Carrying a lower bound's operators from one geometry to the next: 4 electrons in 4 orbitals of the singlet [CH][SiH]=O with the three bonds at Si each 24° out of plane

The singlet CH₂OSi (SMILES [CH][SiH]=O), with the three bonds at Si each 24° out of plane. Bond lengths in Å: C–Si 1.79. We keep 4 electrons in 4 delocalized RHF/6-31G* orbitals, named by their main parts, and freeze the other 26. Filled in the mean field: 1 = σ(C–Si) + sp(C), 2 = σ(C–Si) − sp(C). Empty: 3 = p(Si) + σ*(C–Si), 4 = p(Si) − σ*(C–Si).

Let a_p and b_p remove an up and a down electron from orbital p, and E_pq = a_p†a_q + b_p†b_q. Then H = Σ h_pq E_pq + ½ Σ (pq|rs) (E_pq E_rs − δ_qr E_ps) is defined by these rounded integrals, with h_pq = h_qp and (pq|rs) = (qp|rs) = (rs|pq). Any others are set to zero. That can drop small repulsion integrals, apart from their mean field, which we add to h. With that and the rounding, this H is only a model of the active space. Energies are in millihartree.
h11 = −1855, h22 = −1490, h33 = −1119, h44 = −1234, h12 = 99, h13 = −52, h14 = 122, h23 = −67, h24 = 19, h34 = 129
(11|11) = 506, (11|22) = 405, (11|33) = 322, (11|44) = 435, (22|22) = 411, (22|33) = 299, (22|44) = 379, (33|33) = 365, (33|44) = 315, (44|44) = 454
(12|12) = 96, (13|13) = 31, (14|14) = 62, (23|23) = 45, (24|24) = 55, (34|34) = 39
(11|12) = −42, (11|13) = 26, (11|14) = −52, (11|23) = 22, (11|24) = 19, (11|34) = −42, (22|12) = −57, (22|13) = −3, (22|14) = −12, (22|23) = 23, (22|24) = −21, (22|34) = −37, (33|12) = 33, (33|13) = −5, (33|14) = −6, (33|23) = −29, (33|24) = 18, (33|34) = 7, (44|12) = −33, (44|13) = 36, (44|14) = −56, (44|23) = 36, (44|24) = −8, (44|34) = −48
(12|14) = 36, (12|23) = −32, (12|24) = 47, (12|34) = 38, (13|14) = −12, (13|23) = 25, (13|24) = 9, (14|23) = −3, (14|24) = 13, (14|34) = 29, (23|24) = −16, (23|34) = −13, (24|34) = 27

E₀ is the lowest energy of this finite-basis H for 4 electrons with total spin 0. ⟨H⟩ is linear in the moments γ_pq = ⟨E_pq⟩ and Γ(pq|rs) = ⟨E_pq E_rs⟩ − δ_qr γ_ps, the spin-free one- and two-electron reduced density matrices (RDMs). As H is real, we can take the state to be real, with γ_pq = γ_qp and Γ(pq|rs) = Γ(rs|pq) = Γ(qp|sr). Minimizing ⟨H⟩ over all values of the moments that meet a chosen set of necessary conditions is a semidefinite program, and gives a lower bound (the variational 2-RDM method, or bootstrap).

Our operators are the excitations E_pq, the triplet excitations M_pq = √6 b_p†a_q, the singlet pairs S_pq = b_q a_p + b_p a_q, the triplet pairs T_pq = √6 a_q a_p, the hole pairs S† and T†, and c_p = √2 a_p and c†. The square roots only clear fractions. Averaging a state over all directions of its spin leaves γ and Γ unchanged, so we always do so, for trial states too. Then γ and Γ determine the averages of our operators' products, through ⟨a_p†a_q⟩ = γ_pq/2, ⟨a_p†b_r†b_s a_q⟩ = [2Γ(pq|rs) + Γ(ps|rq)]/6 and ⟨a_p†a_r†a_s a_q⟩ = [Γ(pq|rs) − Γ(ps|rq)]/6, and the same with a and b exchanged.

The N-representability conditions that we impose are:
- Sum rules, two for the number of electrons and one for the total spin: Σ γ_pp = 4, Σ_r Γ(pq|rr) = 3γ_pq and Σ_r Γ(pr|rq) = 0.
- The square O†O has ⟨O†O⟩ ≥ 0 for every real combination O of the operators in a chosen basis, so that their moment matrix ⟨A†B⟩ is positive semidefinite. It has a block for each type of operator, and the constant 1 counts as type E. Complete blocks give the P (S, T), Q (S†, T†) and G (E, M) conditions.

For a cubic operator O, the three-body terms cancel in the anticommutator {O†, O} = O†O + OO†, which we take as its square. So ⟨{O†, O}⟩ ≥ 0 is one more condition on the same moments (Erdahl). Cubic operators in the basis get blocks of their own, with entries ⟨{A†, B}⟩. The blocks Ec and Ma hold the products E_pq c_r (spin 1/2) and M_pq a_r (spin 3/2), and if complete they give the T2 condition. Sc and Ta hold S_pq c_r (spin 1/2) and T_pq a_r (spin 3/2), and give T1. Not all are independent, as S_pq c_r + S_qr c_p + S_rp c_q = 0.

This H is small enough to diagonalize, so we do that first. To make a trial state, we take the main kets of the exact lowest state, and optimize and round their amplitudes. This trial state, which we don't normalize, gives an upper bound. In its kets, pq creates the singlet pair a_p†b_q† + a_q†b_p†, and pp creates a_p†b_p†.
ψ = 1000|11 22⟩ − 115|11 33⟩ − 61|11 44⟩ − 49|22 44⟩ + 40|12 33⟩ + 38|11 34⟩ − 28|11 23⟩ − 25|22 33⟩ − 18|13 24⟩ + 12|13 22⟩ − 9|11 24⟩ − 7|14 22⟩ + 7|33 44⟩ + 6|22 34⟩ + 5|12 44⟩ + 4|23 44⟩
Its energy is U ≈ −4361.543, and its correlation energy, counted from its first ket, is 16.5. The orbitals hold 1.99, 1.96, 0.04 and 0.02 electrons, each rounded separately. By the gap we mean U minus the lower bound, and by a gain or loss a rise or fall of the lower bound. We also use E₀ to judge our progress and decide when to stop.

We start with every linear and quadratic operator in the basis. The bound is then −4362.508.

At each step we look for single operators or small groups that would rule out the current minimizer, and shortlist them, mainly by cheap estimates that use ψ. We try each candidate by solving again, and keep the one that raises the bound most per operator. Those that we show or work through are picked afterwards: the winner, and a sample that favours large gains and violations. Choices are made before rounding, and ties or very near ties are broken arbitrarily. Gains, losses and computed bounds follow from the rounded gaps, so a very small gain or loss shows as zero. Moments, matrix entries, weights and other diagnostics are each rounded from unrounded values, so they can disagree in the last digits, or show as zero when small. Numbers are computed in floating point unless they are called proved. Proved bounds are rounded outwards, and the windows between them come from the printed numbers, as do percentages. By the minimizer we mean the optimal moments, taken near their analytic centre if they aren't unique.

The dual solution is a certificate: it writes ⟨H⟩ as the bound plus nonnegative terms, such as weighted squares. A term's slack is its value in ψ, so the slacks add up to the gap and show where the bound, or ψ, falls short. In a tight certificate, an operator's square can therefore have a large weight only if the operator nearly annihilates ψ. A certificate's split into squares isn't unique, so squares that we quote in different places can come from different splits. If a square averages to −v at the minimizer, forcing it up to zero should raise the bound by about kv²/2, where k is its stiffness. A new operator often gains more than that, since it allows other squares too. One extra solve gives the stiffness of every square: 1/k = gᵀ(∇²Φ)⁻¹g, where g is the gradient of that average with respect to the independent moments, and Φ = −μ Σ log det is the interior-point solver's barrier, summed over the blocks and scalar inequalities, at the central path's point with μ = gap/200.

Step 1. The gap is 0.965. We try 22 candidates, and show 9.
Slack in each block or other part of the certificate, leaving out any that rounds to zero: E 0.32, M 0.29, S 0.17, S† 0.16, T 0.02, T† 0.01.
Terms with most slack, taking at most one from each block: the square of E14 + 0.91 E24 − 0.54 E23 + 0.46 E12 + … with weight 72 has 0.29; the square of M12 − 0.77 M14 + 0.49 M22 − 0.49 M33 + … with weight 15 has 0.13.
add | lowest eigenvector of the enlarged matrix | eigenvalue −v | eigenvector's square in ψ | k | kv²/2 | gain
M11a2, M11a3, M21a3 | 0.8 M11a3 − 0.5 M11a2 − 0.3 M21a3 | −0.0036 | 0.0030 | 14000 | 0.091 | 0.083
M11a3, M31a2 | M11a3 − 0.04 M31a2 | −0.0065 | 0.00060 | 17000 | 0.36 | 0.309
M23a4, M42a4 | M42a4 + 0.04 M23a4 | −0.0030 | 0.00052 | 15000 | 0.068 | 0.070
M32a4, M42a4 | M42a4 + 0.3 M32a4 | −0.0023 | 0.0032 | 14000 | 0.037 | 0.036
S12c4, S33c4 | S12c4 + 0.04 S33c4 | −0.0078 | 0.0019 | 8300 | 0.25 | 0.243
S13c4, S23c4, S24c1 | 0.7 S13c4 + 0.5 S23c4 − 0.4 S24c1 | −0.0035 | 0.0035 | 9200 | 0.056 | 0.053
S14c2, S33c4 | S14c2 − 0.023 S33c4 | −0.0015 | 0.0019 | 25000 | 0.028 | 0.028
S22c1, S34c1 | S34c1 − 0.04 S22c1 | −0.0026 | 0.0019 | 8200 | 0.028 | 0.030
S33c1, S33c2, S44c1 | 0.7 S44c1 − 0.5 S33c2 − 0.5 S33c1 | −0.0050 | 0.0026 | 3900 | 0.049 | 0.054
We keep M11a3 and M31a2. To see why M11a3 and M31a2 go together, note that M11a3|12 33⟩ = M31a2|11 22⟩. These kets have amplitudes 40 and 1000 in ψ, so they cancel in M11a3 − 0.04 M31a2. Its square averages to 0.00045 in ψ, against 0.010 for M11a3 alone. The new certificate has M31a2 in the square of M11a3 − 0.04 M31a2, with weight 77, and its cross terms with M31a2 supply 20 of the coefficient 50 of Γ(13|23) in ⟨H⟩.

In tables, O combines the new operators, and perhaps some already in the basis, so that its square has a negative average at the minimizer.

Steps 2 and 3, showing only what we keep:
step | gap | add | O | ⟨{O†, O}⟩ | in ψ | gain
2 | 0.656 | M11a2 | M11a3 − 0.5 M11a2 − 0.05 M31a2 | −0.0025 | 0.00078 | 0.064
3 | 0.592 | M23a4, M31a4, M32a3, M42a3 | M32a3 + 0.9 M31a4 − 0.8 M42a3 − 0.13 M23a4 | −0.012 | 0.0042 | 0.224

With 7 operators added, the gap is 0.368. We stop here, because the gap is small enough. Complete blocks would leave 0.010. We try removing each cubic operator in turn, and drop M11a2, which adds little. The gap is then 0.375.

The sum-of-squares certificate for the conditions that we chose, rounded to rational numbers and verified in exact arithmetic, proves E₀ ≥ −4361.918. These are some of its main squares:
weight | operator | slack
79 | S11† + 0.39 S22† + 0.29 S13† − 0.22 S14† + … | 0.021
47 | S44 + 0.39 S23 + 0.35 S33 + 0.27 S34 + … | 0.017
76 | M11a3 − 0.2 M32a3 − 0.18 M42a3 + 0.07 M31a4 + … | 0.031
37 | M32a3 + 0.68 M31a4 − 0.51 M42a3 − 0.1 M23a4 + … | 0.013
Since M42a3 takes an electron from the nearly empty p(Si) + σ*(C–Si), and its adjoint takes an electron from the nearly empty p(Si) − σ*(C–Si), both nearly annihilate ψ, and its square averages to only 0.036 there.
Since M31a4 takes an electron from the nearly empty p(Si) − σ*(C–Si), and its adjoint puts an electron into the nearly full σ(C–Si) + sp(C), both nearly annihilate ψ, and its square averages to only 0.035 there.

With the trial state, we have proved −4361.918 ≤ E₀ ≤ −4361.542, a window of 0.376, or 2.3% of ψ's correlation energy. Our earlier diagonalization gave E₀ ≈ −4361.553, so the lower bound is off by 0.365 and the upper by 0.011.

The next geometry: 4 electrons in 4 orbitals of the singlet [CH][SiH]=O with the three bonds at Si each 16° out of plane. The orbitals are now 1 = σ(C–Si) + sp(C), 2 = σ(C–Si) − sp(C), 3 = p(Si), 4 = σ*(C–Si). We number each geometry's orbitals to match the last as well as we can, by their names, integrals and mean-field density, and carry each operator over by those numbers. H now has these integrals:
h11 = −1906, h22 = −1580, h33 = −1094, h44 = −1290, h12 = 87, h13 = −88, h14 = −181, h23 = −8, h24 = −48, h34 = −129
(11|11) = 519, (11|22) = 417, (11|33) = 327, (11|44) = 458, (22|22) = 475, (22|33) = 273, (22|44) = 418, (33|33) = 368, (33|44) = 309, (44|44) = 481
(12|12) = 81, (13|13) = 37, (14|14) = 78, (23|23) = 21, (24|24) = 63, (34|34) = 29
(11|12) = −13, (11|13) = 30, (11|14) = 59, (11|23) = −4, (11|24) = −21, (11|34) = 42, (22|12) = −74, (22|13) = 32, (22|14) = 40, (22|23) = 5, (22|24) = 49, (22|34) = 37, (33|12) = 39, (33|13) = −17, (33|14) = −11, (33|23) = −12, (33|24) = −34, (33|34) = −5, (44|12) = −16, (44|13) = 44, (44|14) = 71, (44|23) = 14, (44|24) = 17, (44|34) = 37
(12|13) = −12, (12|14) = −40, (12|23) = 6, (12|24) = −42, (12|34) = −21, (13|14) = 25, (13|23) = 22, (13|24) = 5, (13|34) = −3, (14|24) = 23, (14|34) = 26, (23|24) = 5, (23|34) = −10, (24|34) = 18

As before, we first diagonalize H and make a trial state:
ψ = 500|11 22⟩ − 38|11 44⟩ − 28|22 44⟩ − 22|11 33⟩ − 19|22 33⟩ + 18|12 33⟩ − 13|22 34⟩ + 10|12 44⟩ − 5|11 34⟩ + 4|14 22⟩ − 3|13 24⟩ + 2|11 24⟩ − 2|13 22⟩ + 2|24 33⟩ + 2|33 44⟩
Its energy is U ≈ −4487.503, and its correlation energy, counted from its first ket, is 15.5. The orbitals hold 1.98, 1.98, 0.01 and 0.02 electrons, each rounded separately.

With the same 6 cubic operators, the bound is −4488.410 and the gap is 0.907. This is what removing some of them would lose, for the last H and for this one:
operator | loss before | loss now
M11a3 | 0.257 | 0.195
M23a4 | 0.177 | 0.063
M31a2 | 0.336 | 0.181
M31a4 | 0.179 | 0.069
M32a3 | 0.244 | 0.022
M42a3 | 0.130 | 0.064

Step 1. The gap is 0.907. We try 24 candidates, and show 8.
Slack by part: E 0.27, M 0.25, S 0.10, S† 0.06, T 0.04, T† 0.04, Ma 0.15.
Terms with most slack: the square of E14 + 0.6 E24 + 0.4 E13 − 0.87 + … with weight 132 has 0.24; the square of M11a3 + 0.36 M42a3 + 0.21 M32a3 − 0.18 M31a4 + … with weight 51 has 0.15.
The off-diagonal moments that lower the minimizer's energy most, relative to ψ, are Γ(13|22) = −0.025 (−0.016 in ψ; coefficient 64 in ⟨H⟩, counting every term with this moment), Γ(13|14) = −0.062 (−0.051 in ψ; coefficient 50 in ⟨H⟩) and Γ(24|24) = −0.158 (−0.150 in ψ; coefficient 63 in ⟨H⟩).
add | eigenvector | −v | in ψ | k | kv²/2 | gain
M12a3 | 0.9 M11a3 − 0.3 M12a3 − 0.1 M32a3 − 0.1 M42a3 + … | −0.0043 | 0.0012 | 23000 | 0.21 | 0.243
M13a4 | 0.8 M42a3 − 0.5 M31a4 + 0.2 M32a3 + 0.04 M13a4 + … | −0.0063 | 0.0021 | 11000 | 0.22 | 0.253
M21a2 | 0.7 M11a3 − 0.5 M32a3 − 0.5 M21a2 − 0.2 M42a3 + … | −0.0033 | 0.0025 | 15000 | 0.082 | 0.077
M21a3 | M11a3 + 0.2 M42a3 + 0.2 M21a3 − 0.1 M31a4 + … | −0.00052 | 0.0011 | 40000 | 0.005 | 0.014
M22a3 | 0.9 M22a3 − 0.2 M11a3 − 0.2 M32a3 − 0.2 M42a3 + … | −0.0032 | 0.0040 | 8900 | 0.046 | 0.056
M32a4 | 0.8 M42a3 + 0.5 M32a4 − 0.3 M31a4 + 0.05 M23a4 + … | −0.0078 | 0.00077 | 6400 | 0.19 | 0.277
M43a4 | 0.9 M43a4 − 0.3 M11a3 − 0.3 M32a3 − 0.2 M42a3 + … | −0.0020 | 0.0016 | 19000 | 0.038 | 0.056
S11c4, S12c4, S33c4 | S12c4 + 0.3 S11c4 + 0.05 S33c4 | −0.0064 | 0.0012 | 16000 | 0.33 | 0.297
We keep M32a4, which takes two electrons from σ(C–Si) − sp(C) and σ*(C–Si) and puts one into p(Si).

Step 2. The gap is 0.630. We try 24 candidates, and show 8.
Terms with most slack: the square of E14 + 0.4 E24 + 0.27 E13 − 0.74 + … with weight 155 has 0.18; the square of M44 − 0.42 M14 + 0.31 M11 + 0.16 M34 + … with weight 67 has 0.14; the square of M42a3 + 0.49 M32a4 + 0.46 M11a3 + 0.38 M32a3 + … with weight 40 has 0.06.
add | eigenvector | −v | in ψ | k | kv²/2 | gain
M12a3 | 0.9 M11a3 − 0.3 M12a3 − 0.2 M42a3 − 0.2 M32a4 + … | −0.0035 | 0.00053 | 23000 | 0.14 | 0.111
M12a3, M22a3 | 0.7 M22a3 − 0.6 M11a3 + 0.3 M12a3 + 0.2 M42a3 + … | −0.0070 | 0.0010 | 7600 | 0.19 | 0.165
M12a3, M31a3, M41a3 | 0.8 M11a3 + 0.3 M31a3 − 0.3 M42a3 − 0.3 M32a3 + … | −0.0066 | 0.00038 | 9200 | 0.20 | 0.295
M22a3 | 0.9 M22a3 + 0.3 M32a4 + 0.3 M42a3 − 0.2 M32a3 + … | −0.0015 | 0.0031 | 9600 | 0.011 | 0.016
M22a4 | 0.7 M11a3 + 0.6 M32a3 − 0.2 M32a4 + 0.1 M22a4 + … | −0.00036 | 0.0021 | 40000 | 0.003 | 0.004
M33a4 | 0.7 M11a3 + 0.6 M32a3 − 0.4 M33a4 − 0.3 M32a4 + … | −0.0017 | 0.0013 | 26000 | 0.038 | 0.032
M41a3, M43a4 | 0.8 M43a4 + 0.4 M41a3 + 0.3 M11a3 + 0.3 M31a4 + … | −0.0050 | 0.00076 | 8200 | 0.10 | 0.194
S24c1, S33c4 | S24c1 − 0.019 S33c4 | −0.00094 | 0.0017 | 14000 | 0.006 | 0.006
We keep M12a3, which takes two electrons from σ(C–Si) − sp(C) and p(Si) and puts one into σ(C–Si) + sp(C). The new certificate has M12a3 in the square of M11a3 − 0.28 M12a3 − 0.13 M32a4 + 0.12 M32a3 + …, with weight 56, and its cross terms with M12a3 supply 32 of the coefficient 44 of Γ(13|32) in ⟨H⟩.

With 2 operators added, the gap is 0.519. We stop here, because the gap is small enough. Complete blocks would leave 0.019. We try removing each cubic operator in turn, but drop none.

The sum-of-squares certificate for the conditions that we chose, rounded to rational numbers and verified in exact arithmetic, proves E₀ ≥ −4488.023. These are some of its main squares:
weight | operator | slack
132 | E14 + 0.65 E24 + 0.32 E22 − 0.85 + … | 0.17
46 | S44 + 0.74 S33 − 0.24 S34 + 0.21 S23 + … | 0.02
58 | M11a3 − 0.27 M12a3 + 0.16 M32a3 + 0.09 M42a3 + … | 0.02
32 | M42a3 + 0.54 M32a4 + 0.3 M32a3 − 0.27 M31a4 + … | 0.04

With the trial state, we have proved −4488.023 ≤ E₀ ≤ −4487.503, a window of 0.520, or 3.4% of ψ's correlation energy. Our earlier diagonalization gave E₀ ≈ −4487.522, so the lower bound is off by 0.501 and the upper by 0.019.

The next geometry: 4 electrons in 4 orbitals of the singlet [CH][SiH]=O with the three bonds at Si each 8° out of plane. H now has these integrals:
h11 = −1952, h22 = −1607, h33 = −1068, h44 = −1320, h12 = 72, h13 = −77, h14 = −210, h23 = 48, h24 = −65, h34 = −90
(11|11) = 538, (11|22) = 423, (11|33) = 325, (11|44) = 478, (22|22) = 483, (22|33) = 271, (22|44) = 430, (33|33) = 365, (33|44) = 308, (44|44) = 496
(12|12) = 77, (13|13) = 32, (14|14) = 88, (23|23) = 21, (24|24) = 66, (34|34) = 23
(11|12) = −7, (11|13) = 22, (11|14) = 71, (11|23) = −19, (11|24) = −14, (11|34) = 36, (22|12) = −65, (22|13) = 40, (22|14) = 50, (22|23) = −24, (22|24) = 55, (22|34) = 16, (33|12) = 34, (33|13) = −17, (33|14) = −17, (33|23) = 4, (33|24) = −38, (44|12) = −8, (44|13) = 36, (44|14) = 83, (44|23) = −8, (44|24) = 23, (44|34) = 23
(12|13) = −13, (12|14) = −37, (12|23) = 25, (12|24) = −40, (12|34) = −13, (13|14) = 27, (13|23) = 10, (13|24) = 9, (13|34) = −11, (14|23) = −10, (14|24) = 29, (14|34) = 17, (23|24) = −12, (23|34) = −17, (24|34) = 8

As before, we first diagonalize H and make a trial state:
ψ = 1000|11 22⟩ − 76|11 44⟩ − 63|22 44⟩ + 50|11 23⟩ − 32|11 33⟩ − 31|22 33⟩ − 31|22 34⟩ + 29|11 34⟩ + 27|12 44⟩ + 24|14 23⟩ + 13|12 33⟩ − 12|13 22⟩ + 9|11 24⟩ + 9|14 22⟩ + 7|12 34⟩ + 5|33 44⟩ − 4|14 33⟩ − 4|23 44⟩
Its energy is U ≈ −4576.851, and its correlation energy, counted from its first ket, is 17.9. The orbitals hold 1.98, 1.97, 0.02 and 0.03 electrons.

With the same 8 cubic operators, the bound is −4577.638 and the gap is 0.787. This is what removing some of them would lose, for the last H and for this one:
operator | loss before | loss now
M12a3 | 0.111 | 0.227
M31a2 | 0.124 | 0.206
M31a4 | 0.108 | 0.004
M32a3 | 0.021 | 0.037
M32a4 | 0.145 | 0.096
M42a3 | 0.150 | 0.134

Step 1. The gap is 0.787. We try 23 candidates, and show 9.
add | eigenvector | −v | in ψ | k | kv²/2 | gain
M11a2 | 0.7 M11a2 − 0.4 M42a3 + 0.4 M31a4 + 0.2 M32a3 + … | −0.0010 | 0.0017 | 8100 | 0.004 | 0.007
M21a2 | 0.7 M32a3 + 0.6 M21a2 − 0.3 M11a3 − 0.1 M42a3 + … | −0.0049 | 0.00042 | 16000 | 0.19 | 0.231
M21a4, M31a3, M41a4 | 0.5 M41a4 + 0.5 M42a3 − 0.4 M31a4 − 0.4 M31a3 + … | −0.0078 | 0.00064 | 4400 | 0.13 | 0.344
M31a3 | 0.6 M31a3 − 0.5 M32a3 + 0.5 M11a3 − 0.2 M42a3 + … | −0.0049 | 0.00060 | 12000 | 0.14 | 0.182
M33a4 | 0.6 M42a3 + 0.4 M32a3 − 0.4 M33a4 − 0.3 M11a3 + … | −0.0014 | 0.0014 | 18000 | 0.018 | 0.019
M41a3 | 0.7 M42a3 − 0.4 M11a3 + 0.3 M32a4 − 0.3 M41a3 + … | −0.0033 | 0.00030 | 20000 | 0.11 | 0.074
M41a4 | 0.7 M41a4 + 0.4 M42a3 − 0.4 M31a4 − 0.3 M32a3 + … | −0.0050 | 0.0012 | 7100 | 0.089 | 0.118
M42a4 | 0.6 M42a4 − 0.5 M42a3 + 0.4 M32a3 + 0.3 M11a3 + … | −0.00068 | 0.0017 | 24000 | 0.006 | 0.007
S13c2, S24c3, S34c1 | 0.7 S24c3 + 0.6 S34c1 + 0.4 S13c2 | −0.0027 | 0.0016 | 47000 | 0.17 | 0.131
We keep M21a2, which takes two electrons from σ(C–Si) + sp(C) and σ(C–Si) − sp(C) and puts one into σ(C–Si) − sp(C).

With 1 operator added, the gap is 0.556. We stop here, because the gap is small enough. Complete blocks would leave 0.012. We try removing each cubic operator in turn, but drop none.

The sum-of-squares certificate for the conditions that we chose, rounded to rational numbers and verified in exact arithmetic, proves E₀ ≥ −4577.407. These are some of its main squares:
weight | operator | slack
173 | E14 + 0.55 E24 + 0.38 E13 − 1.03 + … | 0.23
68 | M11a3 − 0.4 M12a3 − 0.19 M21a2 + 0.19 M42a3 + … | 0.03
50 | M32a3 + 0.62 M21a2 − 0.2 M32a4 − 0.12 M42a3 + … | 0.03
11 | M42a3 + 0.7 M32a4 + 0.16 M31a4 + 0.09 M12a3 + … | 0.03

With the trial state, we have proved −4577.407 ≤ E₀ ≤ −4576.850, a window of 0.557, or 3.1% of ψ's correlation energy. Our earlier diagonalization gave E₀ ≈ −4576.863, so the lower bound is off by 0.544 and the upper by 0.013.

The next geometry: 4 electrons in 4 orbitals of the singlet [CH][SiH]=O with the three bonds at Si in one plane. H now has these integrals:
h11 = −1965, h22 = −1603, h33 = −1058, h44 = −1338, h12 = 68, h13 = −43, h14 = −217, h23 = 86, h24 = −64, h34 = −29
(11|11) = 544, (11|22) = 424, (11|33) = 322, (11|44) = 486, (22|22) = 472, (22|33) = 278, (22|44) = 430, (33|33) = 362, (33|44) = 308, (44|44) = 504
(12|12) = 78, (13|13) = 28, (14|14) = 93, (23|23) = 31, (24|24) = 66, (34|34) = 21
(11|12) = −8, (11|13) = 9, (11|14) = 78, (11|23) = −29, (11|24) = −12, (11|34) = 20, (22|12) = −59, (22|13) = 35, (22|14) = 50, (22|23) = −42, (22|24) = 51, (22|34) = −7, (33|12) = 31, (33|13) = −11, (33|14) = −18, (33|23) = 16, (33|24) = −37, (33|34) = 2, (44|12) = −8, (44|13) = 21, (44|14) = 89, (44|23) = −24, (44|24) = 25, (44|34) = 4
(12|13) = −13, (12|14) = −36, (12|23) = 36, (12|24) = −40, (12|34) = −7, (13|14) = 20, (13|23) = 4, (13|24) = 8, (13|34) = −17, (14|23) = −18, (14|24) = 30, (14|34) = 4, (23|24) = −24, (23|34) = −15, (24|34) = −3

As before, we first diagonalize H and make a trial state:
ψ = 1000|11 22⟩ − 74|11 44⟩ − 66|22 44⟩ + 60|11 23⟩ − 54|11 33⟩ + 52|11 34⟩ + 30|14 23⟩ + 27|12 44⟩ − 25|22 34⟩ − 23|22 33⟩ − 16|13 22⟩ + 13|11 24⟩ + 11|14 22⟩ + 8|33 44⟩ + 7|12 33⟩ − 7|14 33⟩ − 5|23 44⟩ + 4|12 34⟩
Its energy is U ≈ −4601.222, and its correlation energy, counted from its first ket, is 21. The orbitals hold 1.98, 1.96, 0.02 and 0.03 electrons, each rounded separately.

With the same 9 cubic operators, the bound is −4601.916 and the gap is 0.694. This is what removing some of them would lose, for the last H and for this one:
operator | loss before | loss now
M11a3 | 0.257 | 0.192
M12a3 | 0.233 | 0.187
M21a2 | 0.231 | 0.233
M23a4 | 0.096 | 0.137
M31a2 | 0.224 | 0.129
M31a4 | 0.031 | 0.038
M32a3 | 0.235 | 0.291
M32a4 | 0.073 | 0.017
M42a3 | 0.066 | 0.060

Step 1. The gap is 0.694. We try 22 candidates, and show 7.
Slack by part: E 0.31, M 0.10, S 0.08, S† 0.05, T 0.02, T† 0.02, Ma 0.11.
(a) The minimizer has Γ(11|33) = 0.043 (0.040 in ψ). For A = M11a3, B = M12a3 and C = M21a4,
⟨{A†, A}⟩ = 3γ11 − 3Γ(11|11) − Γ(11|33) − 2Γ(13|31) = 0.0132
⟨{A†, B}⟩ = −3Γ(11|12) + Γ(12|33) − Γ(13|32) = 0.0237, ⟨{B†, B}⟩ = 3γ11 − 2Γ(11|22) − 2Γ(11|33) − Γ(12|21) − Γ(13|31) + Γ(22|33) − Γ(23|32) = 0.054
⟨{A†, C}⟩ = −2Γ(12|43) − Γ(13|42) = −0.0160, ⟨{B†, C}⟩ = 0, ⟨{C†, C}⟩ = 3γ22 − 2Γ(11|22) + Γ(11|44) − Γ(12|21) − Γ(14|41) − 2Γ(22|44) − Γ(24|42) = 0.057
So O = A − 0.4B + 0.3C has ⟨{O†, O}⟩ = −0.0016, against 0.0010 in ψ.
Adding M21a4 would give the enlarged matrix the lowest eigenvalue −0.0025, whose eigenvector's square has stiffness 23000, which suggests a gain of 0.072. It gains 0.100.
(b) The minimizer has Γ(33|44) = 0.014 (0.010 in ψ). For A = M42a3, B = M32a4, C = M41a3 and D = M23a4,
⟨{A†, A}⟩ = 3γ44 + Γ(22|33) − 2Γ(22|44) − Γ(23|32) − Γ(24|42) − 2Γ(33|44) − Γ(34|43) = 0.0417
⟨{A†, B}⟩ = −3Γ(34|34) = −0.0371, ⟨{B†, B}⟩ = 3γ33 − 2Γ(22|33) + Γ(22|44) − Γ(23|32) − Γ(24|42) − 2Γ(33|44) − Γ(34|43) = 0.0465
⟨{A†, C}⟩ = Γ(12|33) − 2Γ(12|44) − Γ(13|32) − Γ(14|42) = 0.0250, ⟨{B†, C}⟩ = 0, ⟨{C†, C}⟩ = 3γ44 + Γ(11|33) − 2Γ(11|44) − Γ(13|31) − Γ(14|41) − 2Γ(33|44) − Γ(34|43) = 0.071
⟨{A†, D}⟩ = 3Γ(24|24) = −0.445, ⟨{B†, D}⟩ = −3Γ(23|23) = 0.335, ⟨{C†, D}⟩ = 3Γ(14|24) = −0.157, ⟨{D†, D}⟩ = 3γ22 − 2Γ(22|33) − 2Γ(22|44) − Γ(23|32) − Γ(24|42) + Γ(33|44) − Γ(34|43) = 5.80
So O = A + 0.5B − 0.3C + 0.04D has ⟨{O†, O}⟩ = −0.0015, against 0.0014 in ψ.
Adding M41a3 would give eigenvalue −0.0044 and stiffness 11000, so we expect 0.11. It gains 0.115.
Gains from other candidates: M11a2 → 0.045; M11a4 → 0.067; M22a3 → 0.079; M42a4 → 0.045; M43a4 → 0.079.
We keep M41a3, which takes two electrons from σ(C–Si) + sp(C) and p(Si) and puts one into σ*(C–Si). The new certificate has M41a3 in the square of M11a3 − 0.63 M42a3 + 0.47 M41a3 − 0.44 M12a3 + …, with weight 25, and its cross terms with M41a3 supply 15 of the coefficient 60 of Γ(14|42) in ⟨H⟩.

With 1 operator added, the gap is 0.579. We stop here, because the gap is small enough. Complete blocks would leave 0.024. We try removing each cubic operator in turn, and drop M32a4, which adds little. The gap is then 0.584.

The sum-of-squares certificate for the conditions that we chose, rounded to rational numbers and verified in exact arithmetic, proves E₀ ≥ −4601.807. These are some of its main squares:
weight | operator | slack
191 | E14 + 0.46 E24 + 0.32 E13 − 0.34 + … | 0.22
65 | M11a3 − 0.4 M12a3 − 0.2 M21a2 + 0.18 M41a3 + … | 0.03
48 | M32a3 + 0.59 M21a2 + 0.16 M31a4 + 0.08 M41a3 + … | 0.02
16 | M42a3 − 0.49 M21a2 − 0.45 M41a3 − 0.41 M31a4 + … | 0.01

With the trial state, we have proved −4601.807 ≤ E₀ ≤ −4601.222, a window of 0.585, or 2.8% of ψ's correlation energy. Our earlier diagonalization gave E₀ ≈ −4601.246, so the lower bound is off by 0.561 and the upper by 0.024.

Here is a summary, with the gap that each H has if we give it the final basis, or complete blocks:
angle out of plane at Si in degrees | gap at first | added | dropped | kept | gap then | with the final basis | with complete blocks
24 | 0.965 | 7 | 1 | 6 | 0.375 | 0.257 | 0.010
16 | 0.907 | 2 | 0 | 8 | 0.519 | 0.508 | 0.019
8 | 0.787 | 1 | 0 | 9 | 0.556 | 0.579 | 0.012
0 | 0.694 | 1 | 1 | 9 | 0.584 | 0.584 | 0.024